Conditions for an energy difference from 2-RDM bounds: 7 electrons in 8 orbitals of Ti(CO)₂⁺ with its Ti–C2 and Ti–C4 bonds stretched to 2.30 Å

Ti(CO)₂⁺, bent to 120°, with its Ti–C2 and Ti–C4 bonds stretched from 1.97 to 2.30 Å. It lies in the yz plane. We keep 7 electrons in 8 localized ROHF/def2-SVP orbitals of the doublet, and freeze the other 42. Filled in the mean field: 1 = sp(C2), 2 = sp(C4), 3 = d(Ti). Half filled: 4 = d′(Ti). Empty: 5 = s(Ti), 6 = dxz(Ti), 7 = dyz(Ti), 8 = dxy(Ti).

H = Σ h_pq E_pq + ½ Σ (pq|rs)(E_pq E_rs − δ_qr E_ps), where E_pq = a_p†a_q + b_p†b_q, and a and b annihilate up and down electrons. Our bounds are for this finite model, defined by these rounded integrals, with h_pq = h_qp, (pq|rs) = (qp|rs) = (rs|pq) and all others zero. Repulsion integrals under 10 were replaced by their mean field. All energies are in millihartree.
h11 = −2640, h22 = −2640, h33 = −2516, h44 = −2604, h55 = −1995, h66 = −2616, h77 = −2656, h88 = −2653, h12 = −11, h13 = 49, h14 = −10, h15 = 14, h17 = 43, h23 = 49, h24 = −10, h25 = 14, h27 = −43, h34 = −17, h35 = 251, h45 = −63
(11|11) = 636, (11|22) = 166, (11|33) = 279, (11|44) = 269, (11|55) = 263, (11|66) = 271, (11|77) = 287, (11|88) = 280, (22|22) = 636, (22|33) = 279, (22|44) = 269, (22|55) = 263, (22|66) = 271, (22|77) = 287, (22|88) = 280, (33|33) = 463, (33|44) = 495, (33|55) = 329, (33|66) = 500, (33|77) = 518, (33|88) = 506, (44|44) = 631, (44|55) = 353, (44|66) = 607, (44|77) = 587, (44|88) = 593, (55|55) = 282, (55|66) = 354, (55|77) = 363, (55|88) = 362, (66|66) = 638, (66|77) = 595, (66|88) = 591, (77|77) = 652, (77|88) = 598, (88|88) = 643
(15|15) = 27, (25|25) = 27, (34|34) = 24, (35|35) = 38, (36|36) = 25, (37|37) = 11, (38|38) = 14, (45|45) = 15, (46|46) = 14, (47|47) = 25, (48|48) = 23, (56|56) = 10, (57|57) = 14, (58|58) = 10, (67|67) = 25, (68|68) = 24, (78|78) = 25
(11|13) = −15, (11|15) = −83, (11|17) = 27, (11|25) = 10, (11|35) = −21, (11|57) = −15, (22|15) = 10, (22|23) = −15, (22|25) = −83, (22|27) = −27, (22|35) = −21, (22|57) = 15, (33|13) = −10, (33|15) = 15, (33|17) = −22, (33|23) = −10, (33|25) = 15, (33|27) = 22, (33|34) = 12, (33|35) = −79, (33|45) = 31, (44|13) = −10, (44|14) = 10, (44|15) = 20, (44|17) = −27, (44|23) = −10, (44|24) = 10, (44|25) = 20, (44|27) = 27, (44|35) = −87, (44|45) = 44, (55|35) = −40, (55|45) = 17, (66|14) = 10, (66|15) = 20, (66|17) = −28, (66|24) = 10, (66|25) = 20, (66|27) = 28, (66|34) = 14, (66|35) = −87, (66|45) = 42, (77|13) = −14, (77|14) = 11, (77|15) = 19, (77|17) = −30, (77|23) = −14, (77|24) = 11, (77|25) = 19, (77|27) = 30, (77|34) = 21, (77|35) = −102, (77|45) = 41, (88|13) = −16, (88|15) = 21, (88|17) = −27, (88|23) = −16, (88|25) = 21, (88|27) = 27, (88|35) = −102, (88|45) = 45
(15|17) = −11, (25|27) = 11, (35|45) = −11, (36|78) = 12, (47|68) = 11, (48|67) = −10

Let Δ be the energy of the lowest triplet with 6 electrons less that of the lowest doublet with 7, which is an ionization energy within these orbitals. The difference of two lower bounds only estimates Δ. A rigorous window takes each lower bound against the other state's upper bound, so its width is the sum of the two gaps. Which conditions narrow it? The variational 2-RDM (two-electron reduced density matrix) lower bound, or bootstrap, is a semidefinite program. Its unknowns are the one- and two-body moments (expectation values), and it minimizes ⟨H⟩ under conditions that the true state meets. The moments that it finds, the minimizer, need not be those of any state. They can be taken real, and averaged over spin rotations and the changes of orbitals' signs that leave H unchanged. For an open shell, averaging over rotations makes the program smaller but the bound weaker. We start with the sum rules ⟨N⟩ = 7, ⟨E_pq N⟩ = 7⟨E_pq⟩ and ⟨S²⟩ = ¾ for the doublet, or ⟨N⟩ = 6, ⟨E_pq N⟩ = 6⟨E_pq⟩ and ⟨S²⟩ = 2 for the triplet, and with ⟨O†O⟩ ≥ 0 for every O that removes two electrons (the P condition), adds two (Q) or moves one (G). At each step we try further conditions, going on to larger ones, up to a limit, if none gains much. We shortlist them by their results, and from that list keep for both states the cheapest that narrows the window at least three quarters as much as the best. Where a cost differs between the states we give the larger.

For orbital 1, say, α1 = a1†a1, β1 = b1†b1, α1′ = 1 − α1, n1 = E11, m1 = 2 − n1, q1 = n1 − 1, S1 is its spin, and z1, s1 and d1 project on zero, single and double occupation. Numbers are computed in floating point unless they are called proved. Proved bounds are rounded outwards. Unproved energies and gains can be off by 1 in their last digit, as we round them so that they add up. Working uses the printed numbers, an expectation value given without working uses the unrounded moments, and a 0 may be a small number rounded.

The upper bounds come from trial states. Their main configurations are given as the number of electrons in each orbital, with their weights rounded down.
With 7 electrons, the lowest doublet eigenvector is at −11534.237, with 22210000 94.3%, 22010200 2.3%, 22012000 0.99%, 22120000 0.75%, 22010002 0.58%, 22100200 0.34%.
With 6 electrons, the lowest triplet eigenvector is at −11133.096, with 22000101 89.3%, 22010010 8.4%, 22100010 0.95%, 21100101 0.29%, 12100101 0.29%, 21000111 0.18%.
They put Δ at 401.141.

Step 1. P, Q and G leave gaps of 6.227 and 1.021. So the difference of the two lower bounds has an error of +5.206, and the window on Δ has width 7.248.

We look at the doublet. We show a few of the moments, rounded, in units of 10⁻⁴. We mostly pick ones that differ a lot from the trial state's, or that a test below depends on.
moment | meaning | trial state | minimizer
d5 | s(Ti) doubly occupied | 115 | 170
q4 | excess electrons in d′(Ti) | 7 | −4666
s4 | d′(Ti) singly occupied | 9855 | 4407
S4·S5 | spin correlation of d′(Ti) and s(Ti) | 1 | −171
S5·S6 | spin correlation of s(Ti) and dxz(Ti) | 0 | −119
E43 | an electron from d(Ti) to d′(Ti) | 782 | −1804
E43² | a pair from d(Ti) to d′(Ti) | 0 | −3116
Against the trial state, the minimizer changes the terms of H that move no electrons by +16.13. Among the others, it saves most on moving a pair from d(Ti) to d′(Ti) (−7.48), then an electron from d(Ti) to d′(Ti) (−6.06).

To find the numbered tests, we scan thousands of simple inequalities at the minimizer, and pick a few that it breaks, favouring short ones with a large estimated gain.

(1) An odd number of electrons in d′(Ti) leaves a net spin. With Y = q4 and T = S4 + 2 S5, Y + 2Tz is odd, so its square is at least 1, and averaging over rotations gives 3Y² + 4T² ≥ 3.
⟨Y²⟩ = ⟨1 − s4⟩ = 10000 − 4407 = 5593
⟨T²⟩ = ⟨¾ s4 + 3 s5 + 4 S4·S5⟩ = ¾(4407) + 3(56) + 4(−171) ≈ 2789
⟨3Y² + 4T² − 3⟩ = 3(5593) + 4(2789) − 30000 = −2065, which is impossible. The trial state gives 162.

(2) The spin of s(Ti) can't pair fully with d′(Ti) and dxz(Ti) at once. They have spin j ≤ 1, and its product with a spin ½ is at least −(j + 1)/2. So S5·(S4 + S6) ≥ −s5.
⟨s5 + S4·S5 + S5·S6⟩ = 56 + (−171) + (−119) = −234, which is impossible. The trial state gives 13.2.

We look at the triplet. The unit is now 10⁻⁵.
moment | meaning | trial state | minimizer
d5 | s(Ti) doubly occupied | 70 | 130
n4 | electrons in d′(Ti) | 8538 | 9774
S4·S8 | spin correlation of d′(Ti) and dxy(Ti) | 0 | 180
S5·S6 | spin correlation of s(Ti) and dxz(Ti) | 1 | 53
E51² | a pair from sp(C2) to s(Ti) | −3720 | −5029
Against the trial state, the minimizer changes the terms of H that move no electrons by +2.29. Among the others, it saves most on moving a pair from sp(C2) to s(Ti) (−0.35), then a pair from sp(C4) to s(Ti) (−0.35), then an electron from sp(C2) to dyz(Ti) (−0.26).

(3) The spin of dxz(Ti) can couple to s(Ti) only while that holds one electron, and S5·S6 is −¾ in a singlet and ¼ in a triplet. So S5·S6 ≤ ¼ s5.
⟨¼ s5 − S5·S6⟩ = ¼(117) − 53 = −23.75, which is impossible. The trial state gives 30. Mixing in 23.75/53.75 ≈ 44% of the trial state would repair it, so alone it can close at most that much of the gap.

Erdahl's T1 condition is ⟨O†O + OO†⟩ ≥ 0 for any sum O of products of three annihilators. The three-body terms cancel. T2 is like T1, but for products of a creator followed by two annihilators. T2′ extends T2 by letting each of its two squares add its own single annihilators, on any of the same orbitals, to O. Braces limit O to some orbitals. Three sets in braces give the orbitals for each of O's three factors. We can ask that a few orbitals have a positive reduced density matrix, with only the electron numbers and spins that the other orbitals can complete. Its higher moments are new unknowns, shared with any other condition on those orbitals.
A condition's cost is its number of Lagrange multipliers: one for an equation or inequality, and r(r + 1)/2 for each spin block with r rows, which makes 6304 for P, Q and G. Its gain is the rise in the bound when we add it and solve again.
To search for good orbitals for a type of condition, we estimate the gains of many choices for one state, solve with up to three of the most promising, and list the best for that state. Other candidates may just take the orbitals of a numbered test. In all we solve with 14 conditions, and list 9.
condition | cost | doublet's gain | triplet's gain | error | width
(2) alone | 1 | 0.163 | 0.000 | +5.043 | 7.085
(3) alone | 1 | 0.000 | 0.005 | +5.211 | 7.243
density matrix of {5,6} | 15 | 0.038 | 0.005 | +5.173 | 7.205
(1) for every choice of orbitals | 56 | 0.157 | 0.000 | +5.049 | 7.091
density matrix of {3,4,6} | 105 | 3.286 | 0.000 | +1.920 | 3.962
T1 on {3,4,6,8} | 220 | 0.346 | 0.000 | +4.860 | 6.902
T2′ on {3,4,5}†{5}{4,6} | 231 | 0.209 | 0.008 | +5.005 | 7.031
T2 on {3,4,5,6}†{3,6}{3,5,6} | 606 | 0.320 | 0.027 | +4.913 | 6.901
T2 on {1,2,5,7}†{1,2,5}{1,2,5} | 744 | 0.000 | 0.132 | +5.338 | 7.116
We keep the density matrix of {3,4,6}, and the gaps become 2.941 and 1.021.

Step 2. The doublet has the larger gap. The unit is now 10⁻⁴.
moment | meaning | trial state | minimizer
d5 | s(Ti) doubly occupied | 115 | 164
q4 | excess electrons in d′(Ti) | 7 | −2340
s4 | d′(Ti) singly occupied | 9855 | 7272
S4·S5 | spin correlation of d′(Ti) and s(Ti) | 1 | −202
E43² | a pair from d(Ti) to d′(Ti) | 0 | −915

The negative eigenvalues of the whole T1 matrix, over spin orbitals, add up to −828 in those units, with most weight on products of the orbitals 337 (15%), 135 (12%), 235 (12%) and 335 (11%). Those of T2 add up to −3695, led by 5†45 (16%), 8†37 (8%), 5†35 (7%) and 5†56 (5%).

(4) The spin of s(Ti) can't pair fully with d′(Ti), dxz(Ti) and dyz(Ti) at once. They have spin j ≤ 3/2. So S5·(S4 + S6 + S7) ≥ −(5/4) s5.
⟨(5/4) s5 + S4·S5 + S5·S6 + S5·S7⟩ = (5/4)(48) + (−202) + (−79) + (−13) = −234, which is impossible. The trial state gives 15.

(5) W = 3 S4·S5 + 2 S5·S6 vanishes unless s(Ti) has an unpaired electron. If only orbital 4 has one too, W ≥ −9/4, and if only 6 has, W ≥ −3/2. If both have, W is 5/4 in the quartet and −5/4 ± ½√7 in the doublets. So, rounding down, W ≥ −(21/8) s5.
⟨(21/8) s5 + 3 S4·S5 + 2 S5·S6⟩ = (21/8)(48) + 3(−202) + 2(−79) = −638, which is impossible. The trial state gives 35.

Doublet or quartet limits O to that spin.
We solve with 26 conditions, and list 11. From a long list like this one we also drop some at random, but never the best of all for that state.
condition | cost | doublet's gain | triplet's gain | error | width
(4) alone | 1 | 0.200 | 0.000 | +1.720 | 3.762
(5) alone | 1 | 0.199 | 0.000 | +1.721 | 3.763
density matrix of {4,5,6} | 105 | 0.283 | 0.005 | +1.642 | 3.674
T2 on {3,4,5}†{5}{3,4,6} | 216 | 0.417 | 0.009 | +1.512 | 3.536
T2′ on {3,4,5,6}†{5}{3,4,6} | 606 | 0.436 | 0.009 | +1.493 | 3.517
T2′ on {1,2,5,7}†{1,5}{2,5} | 744 | 0.004 | 0.114 | +2.030 | 3.844
T1 on {1,2,3,4,5} | 875 | 0.454 | 0.245 | +1.711 | 3.263
quartet T2 on {1,2,4,5}†{1,2,3,5}{2,3,4,5,6,7} | 2628 | 0.601 | 0.294 | +1.613 | 3.067
T1 on {1,2,3,4,5,7} | 2695 | 0.626 | 0.554 | +1.848 | 2.782
T2′ on {3,4,5,8}†{3,8}{4,5,7,8} | 2891 | 0.412 | 0.017 | +1.525 | 3.533
T2′ on {3,4,5,6} | 2928 | 0.551 | 0.032 | +1.401 | 3.379
We keep quartet T2 on {1,2,4,5}†{1,2,3,5}{2,3,4,5,6,7}, and the gaps become 2.340 and 0.727.

Step 3. The doublet has the larger gap.
moment | meaning | trial state | minimizer
q4 | excess electrons in d′(Ti) | 7 | −1674
s4 | d′(Ti) singly occupied | 9855 | 7918
m3n5 | holes in d(Ti) times electrons in s(Ti) | 436 | 671
E43² | a pair from d(Ti) to d′(Ti) | 0 | −733
E54m3 | an electron from d′(Ti) to s(Ti), times holes in d(Ti) | −82 | −312

(6) An odd number of electrons in sp(C2), sp(C4), d(Ti) and s(Ti) leaves a net spin. With Y = m1 + m2 + m3 − n5 − 1 and T = S1 + S2 + S3 + S5, Y + 2Tz is odd, so 3Y² + 4T² ≥ 3.
⟨Y²⟩ = ⟨1 − m1 − m2 − m3 + 3 n5 + 2 z1 + 2 z2 + 2 z3 + 2 d5 + 2 m1m2 + 2 m1m3 − 2 m1n5 + 2 m2m3 − 2 m2n5 − 2 m3n5⟩ = 10000 − 30 − 30 − 1783 + 3(344) + 2(8) + 2(8) + 2(593) + 2(144) + 2(0) + 2(25) − 2(55) + 2(25) − 2(55) − 2(671) = 9233
⟨T²⟩ = ⟨¾ s1 + ¾ s2 + ¾ s3 + ¾ s5 + 2 S1·S2 + 2 S1·S3 + 2 S1·S5 + 2 S2·S3 + 2 S2·S5 + 2 S3·S5⟩ = ¾(13) + ¾(13) + ¾(598) + ¾(57) + 2(0) + 2(−5) + 2(0) + 2(−5) + 2(0) + 2(−9) ≈ 473
⟨3Y² + 4T² − 3⟩ = 3(9233) + 4(473) − 30000 = −409, which is impossible. The trial state gives 100.

(7) This tests the amplitude for moving an electron from d′(Ti) to s(Ti) with the T2 operators u = b5†a3a5, v = b4†a3a5 and w = b3†a3a5, writing (u,v) for ⟨u†v + vu†⟩.
(u,u) = ⟨α3α5β5′ + α3′α5′β5⟩ = ⟨½ n5 − d5 + ⅔ S3·S5⟩ = ½(344) − 144 + ⅔(−9) = 22
(v,v) = ⟨α3β4′α5 + α3′β4α5′⟩ = ⟨¼ m3 + ¼ n5 + ¼ m3q4 − ¼ m3n5 − ¼ q4n5 + ⅓ S3·S4 + ⅓ S3·S5 + ⅓ S4·S5⟩ = ¼(1783) + ¼(344) + ¼(−274) − ¼(671) − ¼(−40) + ⅓(−153) + ⅓(−9) + ⅓(−34) ≈ 240
(w,w) = ⟨α3β3′α5 + α3′β3α5′⟩ = ⟨½ m3 − z3 + ⅔ S3·S5⟩ = ½(1783) − 593 + ⅔(−9) = 292.5
(u,v) = ⟨b5†b4α3′ − b5†b4α5⟩ = ⟨−½ E54n5 + ⅓ E54m3 − ⅙ E53E34⟩ = −½(−6) + ⅓(−312) − ⅙(−190) ≈ −69
(u,w) = ⟨b5†b3α3′ − b5†b3α5⟩ = ⟨−½ E53n5 + ½ E53m3⟩ = −½(−51) + ½(67) = 59
(v,w) = ⟨b4†b3α3′ − b4†b3α5⟩ = ⟨½ E43m3 − ⅓ E43n5 − ⅙ E53E45⟩ = ½(139) − ⅓(21) − ⅙(4) ≈ 62
For O = 9u + 3v − 2w, (O,O) = 81(22) + 9(240) + 4(292.5) + 54(−69) − 36(59) − 12(62) = −1482, which is impossible. The trial state gives 1431. So alone it can close at most 1482/2913 ≈ 51% of the gap.

We solve with 10 conditions, and list 6.
condition | cost | doublet's gain | triplet's gain | error | width
(7) alone | 1 | 0.056 | 0.000 | +1.557 | 3.011
density matrix of {1,2,3,5} | 944 | 0.311 | 0.133 | +1.435 | 2.623
density matrix of {3,4,5,8} | 944 | 0.727 | 0.019 | +0.905 | 2.321
T1 on {1,2,3,4,5,7} | 2695 | 0.406 | 0.280 | +1.487 | 2.381
T2 on {3,4,5,8}†{4,5,7}{3,4,5,8} | 3906 | 0.313 | 0.001 | +1.301 | 2.753
T1 on {1,2,3}{2,3,5,6,7}{1,3,4,5,6,7} | 4412 | 0.417 | 0.243 | +1.439 | 2.407
We keep the density matrix of {3,4,5,8}, and the gaps become 1.613 and 0.708.

Step 4. The doublet has the larger gap.
moment | meaning | trial state | minimizer
q4 | excess electrons in d′(Ti) | 7 | −2275
s4 | d′(Ti) singly occupied | 9855 | 7370
m3n5 | holes in d(Ti) times electrons in s(Ti) | 436 | 596
S7·S8 | spin correlation of dyz(Ti) and dxy(Ti) | 5 | 50
E43² | a pair from d(Ti) to d′(Ti) | 0 | −830

(8) An odd number of electrons in sp(C2), d(Ti) and s(Ti) leaves a net spin. With Y = m1 + 2 m2 + m3 − n5 − 1 and T = S1 + S3 + S5, Y + 2Tz is odd, so 3Y² + 4T² ≥ 3.
⟨Y²⟩ = ⟨1 − m1 − m3 + 3 n5 + 2 z1 + 8 z2 + 2 z3 + 2 d5 + 4 m1m2 + 2 m1m3 − 2 m1n5 + 4 m2m3 − 4 m2n5 − 2 m3n5⟩ = 10000 − 30 − 1752 + 3(315) + 2(8) + 8(8) + 2(527) + 2(134) + 4(0) + 2(27) − 2(54) + 4(27) − 4(54) − 2(596) = 9211
⟨T²⟩ = ⟨¾ s1 + ¾ s3 + ¾ s5 + 2 S1·S3 + 2 S1·S5 + 2 S3·S5⟩ = ¾(15) + ¾(698) + ¾(46) + 2(−6) + 2(−1) + 2(−13) ≈ 529
⟨3Y² + 4T² − 3⟩ = 3(9211) + 4(529) − 30000 = −251, which is impossible. The trial state gives 124.

(9) This tests the amplitude for moving a pair from dyz(Ti) to dxy(Ti) with the T2 operators u = E78a6 and v = E87a6.
(u,u) = ⟨n7 − ½ n6n7 + ½ n6n8 − ½ n7n8 − 2 S7·S8⟩ = 222 − ½(110) + ½(11) − ½(199) − 2(50) = −27, which is already impossible
(v,v) = ⟨n8 + ½ n6n7 − ½ n6n8 − ½ n7n8 − 2 S7·S8⟩ = 541 + ½(110) − ½(11) − ½(199) − 2(50) = 391
(u,v) = ⟨E87²⟩ = 60
For O = 6u − v, (O,O) = 36(−27) + 391 − 12(60) = −1301, which is impossible. The trial state gives 391.

We solve with 16 conditions, and list 10.
condition | cost | doublet's gain | triplet's gain | error | width
(9) with any coefficients | 3 | 0.012 | 0.000 | +0.893 | 2.309
T2 on {7,8}†{7,8}{3,5,6} | 378 | 0.029 | 0.000 | +0.876 | 2.292
density matrix of {1,2,3,5} | 944 | 0.229 | 0.134 | +0.810 | 1.958
density matrix of {3,4,6,8} | 944 | 0.296 | 0.017 | +0.626 | 2.008
T1 on {1,2,3,4,5,7} | 2695 | 0.338 | 0.273 | +0.840 | 1.710
T2′ on {3,6,7,8} | 2928 | 0.078 | 0.000 | +0.827 | 2.243
T2′ on {1,3,5,7} | 2928 | 0.010 | 0.042 | +0.937 | 2.269
T1 on {1,2,3,4,5,6,7} | 6958 | 0.364 | 0.287 | +0.828 | 1.670
T2′ on {3,4,5,6,7,8}†{5,6,7}{3,5,6,8} | 10263 | 0.129 | 0.002 | +0.778 | 2.190
T2′ on {1,2,3,4,5} | 10455 | 0.270 | 0.220 | +0.855 | 1.831
We keep T1 on {1,2,3,4,5,7}, and the gaps become 1.275 and 0.435.

Step 5. The doublet has the larger gap.
moment | meaning | trial state | minimizer
q4 | excess electrons in d′(Ti) | 7 | −1914
s4 | d′(Ti) singly occupied | 9855 | 7749
m3n7 | holes in d(Ti) times electrons in dyz(Ti) | 76 | 347
n7n8 | electrons in dyz(Ti) times electrons in dxy(Ti) | 21 | 182
E43² | a pair from d(Ti) to d′(Ti) | 0 | −714

(10) This tests the amplitude for moving a pair from d(Ti) to dxy(Ti) with the T2 operators u = b8†a3b7, v = a8†a3a7 and w = b3†b7a8.
(u,u) = ⟨α3β7β8′ + α3′β7′β8⟩ = ⟨½ n7 − ¼ m3n7 + ¼ m3n8 − ¼ n7n8 − ⅓ S3·S7 + ⅓ S3·S8 − ⅓ S7·S8⟩ = 39
(v,v) = ⟨α3α7α8′ + α3′α7′α8⟩ = ⟨½ n7 − ¼ m3n7 + ¼ m3n8 − ¼ n7n8 + ⅓ S3·S7 − ⅓ S3·S8 − ⅓ S7·S8⟩ = 94
(w,w) = ⟨β3′β7α8 + β3β7′α8′⟩ = ⟨1 − ½ m3 − ½ n7 − ½ n8 + ¼ m3n7 + ¼ m3n8 + ¼ n7n8 − ⅓ S3·S7 + ⅓ S3·S8 − ⅓ S7·S8⟩ = 9053
(u,v) = ⟨a7†b8†b7a8⟩ = ⟨−⅔ S7·S8⟩ = −30
(u,w) = ⟨a8†b8†b3a3⟩ = ⟨½ E83²⟩ = −754
(v,w) = 0
For O = 12u + 3v + w, (O,O) = 144(39) + 9(94) + 9053 + 72(−30) + 24(−754) + 6(0) = −4741, which is impossible. The trial state gives 1288.

We solve with 9 conditions, and list 7.
condition | cost | doublet's gain | triplet's gain | error | width
(10) with any coefficients | 6 | 0.019 | 0.000 | +0.821 | 1.691
T2 on {3,8}†{7}{3,8} | 46 | 0.036 | 0.000 | +0.804 | 1.674
density matrix of {3,6,7,8} | 944 | 0.215 | 0.000 | +0.625 | 1.495
T1 on {1,2,3,4}{3,4,5,8}{3,4,5,7,8} | 3516 | 0.010 | 0.000 | +0.830 | 1.700
T1 on {1,3,4,5,6,7,8} | 6958 | 0.039 | 0.009 | +0.810 | 1.662
T2′ on {3,5,6,7,8}†{3,5,6,8}{3,5,6,7,8} | 9790 | 0.109 | 0.004 | +0.735 | 1.597
T2′ on {1,3,4,5,7} | 10455 | 0.060 | 0.082 | +0.862 | 1.568
We keep the density matrix of {3,6,7,8}, and the gaps become 1.060 and 0.435.

Step 6. The doublet has the larger gap.
moment | meaning | trial state | minimizer
d5 | s(Ti) doubly occupied | 115 | 128
q4 | excess electrons in d′(Ti) | 7 | −946
s4 | d′(Ti) singly occupied | 9855 | 8779
S5·S6 | spin correlation of s(Ti) and dxz(Ti) | 0 | −26
E43 | an electron from d(Ti) to d′(Ti) | 782 | 389

(11) This tests the amplitude for moving two electrons from d(Ti) and s(Ti) to dxz(Ti) with the T2 operators u = b5†a5a6, v = b7†a6a7 and w = b6†a3a5.
(u,u) = ⟨α5β5′α6 + α5′β5α6′⟩ = ⟨½ n5 − d5 + ⅔ S5·S6⟩ = ½(293) − 128 + ⅔(−26) ≈ 1.2
(v,v) = ⟨α6α7β7′ + α6′α7′β7⟩ = ⟨½ n7 − d7 + ⅔ S6·S7⟩ = ½(151) − 10 + ⅔(4) ≈ 68
(w,w) = ⟨α3α5β6′ + α3′α5′β6⟩ = ⟨½ n5 − ¼ m3n5 + ¼ m3n6 − ¼ n5n6 + ⅓ S3·S5 + ⅓ S3·S6 + ⅓ S5·S6⟩ = ½(293) − ¼(530) + ¼(1404) − ¼(93) + ⅓(−8) + ⅓(29) + ⅓(−26) ≈ 340
(u,v) = ⟨a5†b7†b5a7⟩ = ⟨−⅔ S5·S7⟩ = −⅔(−15) = 10
(u,w) = ⟨a6†b6†b5a3⟩ = ⟨½ E63E65⟩ = ½(−65) = −32.5
(v,w) = 0
For O = 14u − 2v + w, (O,O) = 196(1.2) + 4(68) + 340 − 56(10) + 28(−32.5) − 4(0) ≈ −623, which is impossible. The trial state gives 926.

We solve with 9 conditions, and list 7.
condition | cost | doublet's gain | triplet's gain | error | width
(11) with any coefficients | 6 | 0.005 | 0.000 | +0.620 | 1.490
density matrix of {1,3,5,6} | 944 | 0.057 | 0.022 | +0.590 | 1.416
T2 on {3,5,6,7} | 2380 | 0.006 | 0.000 | +0.619 | 1.489
T1 on {1,2,3,4,5,6} | 2695 | 0.015 | 0.000 | +0.610 | 1.480
T2 on {1,2,3,5,7,8}†{1,2,5}{1,2,5,7,8} | 9486 | 0.004 | 0.032 | +0.653 | 1.459
T2′ on {1,2,3,4,5} | 10455 | 0.089 | 0.141 | +0.677 | 1.265
T1 on {3,4,5,6,7,8}{3,4,5,6,7,8}{1,2,4,5,6,7,8} | 11428 | 0.013 | 0.028 | +0.640 | 1.454
We keep T2′ on {1,2,3,4,5}, and the gaps become 0.971 and 0.294.

For comparison, P, Q and G would leave 4.315 and 0.412 with all of T1 at a cost of 15792, or 0.926 and 0.032 with all of T2′ at a cost of 164856.

For the member of the multiplet with Sz = S, which S₊ annihilates, instead of the average over rotations, P, Q and G alone would cost 18200 and leave an energy gap of 2.731 for the doublet and 0.500 for the triplet.

For the conditions that we kept, the Lagrange multipliers write H as a constant plus terms with nonnegative expectation values (a sum-of-squares certificate, too long to print). Rounding them and the trial states, checking in exact arithmetic and rounding the result outwards proves −11535.209 ≤ E(doublet) ≤ −11534.237 and −11133.391 ≤ E(triplet) ≤ −11133.096.
So 400.846 ≤ Δ ≤ 402.113.